The anatomy of a DQG certificate for diphosphorus (P₂), (6e, 6o)

The bond length is set to 1.89 Å. H is the Coulomb Hamiltonian of 6 electrons in the 6 natural orbitals of a ¹Ag CASSCF/def2-SVP solution, with 12 inner orbitals (4 ag, 1 b₂g, 1 b₃g, 4 b₁u, 1 b₂u, 1 b₃u) kept full. This finite model is defined by its integrals in double precision, and its lower bounds say nothing about the continuum.

Orbitals (D2h labels; main atomic weights):
1 (ag): σ; P 3p 94%
2 (b₂u), 3 (b₃u): π; P 3p 99%
4 (b₂g), 5 (b₃g): π*; P 3p 99%
6 (b₁u): σ*; P 3p 73%, P 3s 24%

The determinant Φ with occupations |222000⟩ lies at −681.2440 hartree. E is H's lowest singlet eigenvalue, in millihartree (mEh) from there, and −E will be called the correlation energy. Which spin and symmetry blocks of the D, Q and G conditions carry the lower bound, and which squares hold its slack?

Energy bounds are rounded outwards (lower ones down, upper ones up). The gaps and percentages that follow come from the printed numbers, except the channels' shares in Φ and Ψ, which are rounded to add up to 100%.

⟨H⟩ is linear in the one- and two-electron density matrices (the moments), so its minimum under conditions that every state obeys is a lower bound, here certified in interval arithmetic. The minimizing moments are called the optimum. With annihilators a, occupations n = a†a and their total N, ⟨B†B⟩ ≥ 0 for any linear combination B of monomials aa (D), a†a† (Q) or a†a (G). For aaa (T1) or a†aa (T2), the three-electron terms cancel in ⟨B†B + BB†⟩ ≥ 0. T2′ is ⟨B†B + CC†⟩ ≥ 0, where C is of type a†aa and B adds single annihilators to it. The moments are spin-invariant, and obey the sum rules ⟨X(N − 6)⟩ = ⟨XS_z⟩ = 0 for X = 1 or a†a. So the 6 electrons form 6 singlet and 9 triplet pairs, as do the 6 holes. The singlet operators are P(p,q) = (a_p↑a_q↓ + a_q↑a_p↓)/√2, P(p,p) = a_p↑a_p↓ and C(p,q) = (a†_p↑a_q↑ + a†_p↓a_q↓)/√2, and the triplets are represented by R(p,q) = a_p↑a_q↑ and M(p,q) = a†_p↑a_q↓. Each condition thus splits into a singlet and a triplet channel, which are matrices with a row for each operator.

Full CI (32 ¹Ag functions) gives a state Ψ with the leading weights |222000⟩ 0.905, |220200⟩ 0.024, |202020⟩ 0.024, |211110⟩ 0.023, |121101⟩ 0.0076, |112011⟩ 0.0076 and occupations 1.975, 1.912, 1.912, 0.087, 0.087, 0.025. Ψ proves E ≤ −83.957 and is numerically exact, so a lower bound's gap to that is its own slack. DQG gives E ≥ −87.61 in 0.04 s, a gap of 3.653 mEh, or 4.4% of the correlation energy.

The multipliers found write H − L = Σ w B†B, with L the bound and w ≥ 0 in mEh, up to the sum rules and the spin average. So in Φ the squares add up to −L = 87.61 mEh. These are the largest, with the leading terms of each normalized B (all such details are uncertified).
block | terms of B that annihilate Φ | its other terms | w | ⟨B†B⟩ in Φ | product
G singlet B₁u | 0.75 C(1,6) + 0.42 C(2,5) + 0.42 C(3,4) | 0.19 C(4,3) + 0.19 C(5,2) + 0.12 C(6,1) | 756 | 0.088 | 66.5
G triplet B₁u | 0.81 M(1,6) + 0.40 M(2,5) + 0.40 M(3,4) | −0.11 M(4,3) − 0.11 M(5,2) − 0.07 M(6,1) | 268 | 0.029 | 7.77
G singlet B₁u | 0.65 C(1,6) − 0.53 C(2,5) − 0.53 C(3,4) | −0.10 C(4,3) − 0.10 C(5,2) − 0.04 C(6,1) | 228 | 0.024 | 5.47
D singlet Ag | 0.86 P(6,6) + 0.35 P(4,4) + 0.35 P(5,5) | 0.09 P(2,2) + 0.09 P(3,3) + 0.06 P(1,1) | 183 | 0.021 | 3.84
That is 95% of the sum.

In Ψ they add up to the gap, and the bound would be exact if every B annihilated Ψ. These are the largest there.
block | terms of B that annihilate Φ | its other terms | w | ⟨B†B⟩ in Ψ | product
G singlet B₁u | 0.75 C(1,6) + 0.42 C(2,5) + 0.42 C(3,4) | 0.19 C(4,3) + 0.19 C(5,2) + 0.12 C(6,1) | 756 | 0.0010 | 0.756
G singlet B₁u | 0.65 C(1,6) − 0.53 C(2,5) − 0.53 C(3,4) | −0.10 C(4,3) − 0.10 C(5,2) − 0.04 C(6,1) | 228 | 0.0017 | 0.388
G singlet Au | 0.71 C(2,4) + 0.71 C(3,5) | 0.02 C(4,2) + 0.02 C(5,3) | 113 | 0.0033 | 0.373
G singlet B₁u | 0.71 C(2,5) − 0.71 C(3,4) | −0.02 C(4,3) + 0.02 C(5,2) | 113 | 0.0033 | 0.373
That is 52% of the sum.

Each channel's share of those two sums, over all its squares before rounding, and the bound without it:
channel | rows | in Φ | in Ψ | E ≥ without it | factor on the gap
D singlet | 21 | 6% | 4% | −90.89 | ×1.90
D triplet | 15 | < 1% | < 1% | −87.61 | ×1.00
Q singlet | 21 | 3% | 2% | −89.67 | ×1.56
Q triplet | 15 | < 1% | 8% | −87.90 | ×1.08
G singlet | 36 | 82% | 83% | −476 | ×107
G triplet | 36 | 9% | 3% | −92.30 | ×2.28

Without the G singlet, the optimum violates G, for example on orbitals 2, 3 [π] and 4, 5 [π*]. Take B₁ = a†₄↑a₃↑, B₂ = a†₄↓a₃↓ and B₃ = a†₂↑a₅↑.
rounded mean of | Ψ | optimum
B₁†B₁ = n₃↑(1−n₄↑) = n₃↑ − n₃↑n₄↑ | 0.953 | 0.845
B₂†B₂ = n₃↓(1−n₄↓) = n₃↓ − n₃↓n₄↓ | 0.953 | 0.845
B₃†B₃ = (1−n₂↑)n₅↑ = n₅↑ − n₂↑n₅↑ | 0.041 | 0.155
B₁†B₂ = a†₃↑a₄↑a†₄↓a₃↓ = −a†₃↑a†₄↓a₄↑a₃↓ | 0.011 | 0.000
B₁†B₃ = a†₃↑a₄↑a†₂↑a₅↑ = −a†₂↑a†₃↑a₅↑a₄↑ | −0.044 | −0.361
B₂†B₃ = a†₃↓a₄↓a†₂↑a₅↑ = −a†₂↑a†₃↓a₅↑a₄↓ | −0.090 | −0.361
For B = B₁ + B₂ + 2B₃, the last column gives ⟨B†B⟩ = 0.845 + 0.845 + 4×0.155 + 2×0.000 − 4×0.361 − 4×0.361 = −0.578, against 1.556 in Ψ.

Without the G triplet, the optimum violates G, for example on orbitals 2, 3 [π] and 4, 5 [π*]. Take B₁ = a†₅↑a₂↓, B₂ = a†₄↑a₃↓ and B₃ = a†₂↑a₅↓.
rounded mean of | Ψ | optimum
B₁†B₁ = n₂↓(1−n₅↑) = n₂↓ − n₂↓n₅↑ | 0.942 | 0.941
B₂†B₂ = n₃↓(1−n₄↑) = n₃↓ − n₃↓n₄↑ | 0.942 | 0.941
B₃†B₃ = (1−n₂↑)n₅↓ = n₅↓ − n₂↑n₅↓ | 0.030 | 0.041
B₁†B₂ = a†₂↓a₅↑a†₄↑a₃↓ = −a†₂↓a†₄↑a₅↑a₃↓ | 0.015 | 0.012
B₁†B₃ = a†₂↓a₅↑a†₂↑a₅↓ = −a†₂↑a†₂↓a₅↓a₅↑ | 0.157 | 0.195
B₂†B₃ = a†₃↓a₄↑a†₂↑a₅↓ = −a†₂↑a†₃↓a₅↓a₄↑ | 0.046 | 0.089
For B = 2B₁ + B₂ − 8B₃, the last column gives ⟨B†B⟩ = 4×0.941 + 0.941 + 64×0.041 + 4×0.012 − 32×0.195 − 16×0.089 = −0.287, against 0.930 in Ψ.

Without the D singlet, the optimum violates D, for example on orbitals 2 [π] and 5 [π*]. Take B₁ = a₂↓a₂↑ and B₂ = a₅↓a₅↑.
rounded mean of | Ψ | optimum
B₁†B₁ = n₂↑n₂↓ | 0.940 | 0.942
B₂†B₂ = n₅↑n₅↓ | 0.028 | 0.026
B₁†B₂ = a†₂↑a†₂↓a₅↓a₅↑ | −0.157 | −0.179
In the last column the cross term's size exceeds the Cauchy–Schwarz limit √(0.942×0.026) = 0.156. For B = B₁ + 5B₂, ⟨B†B⟩ = 0.942 + 25×0.026 − 10×0.179 = −0.198, against 0.070 in Ψ.

Without the Q singlet, the optimum violates Q, for example on orbitals 2 [π] and 5 [π*]. Take B₁ = a†₅↑a†₅↓ and B₂ = a†₂↑a†₂↓.
rounded mean of | Ψ | optimum
B₁†B₁ = (1−n₅↑)(1−n₅↓) = 1 − n₅↑ − n₅↓ + n₅↑n₅↓ | 0.940 | 0.941
B₂†B₂ = (1−n₂↑)(1−n₂↓) = 1 − n₂↑ − n₂↓ + n₂↑n₂↓ | 0.028 | 0.029
B₁†B₂ = a₅↓a₅↑a†₂↑a†₂↓ = a†₂↑a†₂↓a₅↓a₅↑ | −0.157 | −0.179
In the last column the cross term's size exceeds the Cauchy–Schwarz limit √(0.941×0.029) = 0.165. For B = B₁ + 5B₂, ⟨B†B⟩ = 0.941 + 25×0.029 − 10×0.179 = −0.124, against 0.070 in Ψ.

Without the Q triplet, the optimum violates Q, for example on orbitals 1 [σ] and 6 [σ*]. For B = a†₁↑a†₆↑, B†B = (1−n₁↑)(1−n₆↑) = 1 − n₁↑ − n₆↑ + n₁↑n₆↑ has the mean 0.0010 in Ψ, but −0.0006 in that optimum.

Dropping a single symmetry block of G gives these lower bounds, and factors on the gap.
symmetry | rows | singlet | triplet
Ag | 6 | −88.79 (×1.32) | −87.61 (×1.00)
B₁g | 4 | −89.28 (×1.46) | −87.61 (×1.00)
B₂g | 4 | −90.15 (×1.70) | −87.62 (×1.00)
B₃g | 4 | −90.15 (×1.70) | −87.62 (×1.00)
Au | 4 | −90.27 (×1.73) | −87.62 (×1.00)
B₁u | 6 | −476 (×107) | −92.13 (×2.24)
B₂u | 4 | −89.60 (×1.54) | −87.61 (×1.00)
B₃u | 4 | −89.60 (×1.54) | −87.61 (×1.00)

Adding three-index channels to DQG, one at a time:
added | rows | E ≥ | gap closed | seconds
T1 doublet | 70 | −86.63 | 27% | 0.05
T1 quartet | 20 | −87.53 | 2.2% | 0.04
T2′ doublet | 222 | −84.681 | 80% | 0.09
T2′ quartet | 90 | −86.54 | 29% | 0.05
all four | 402 | −84.681 | 80% | 0.1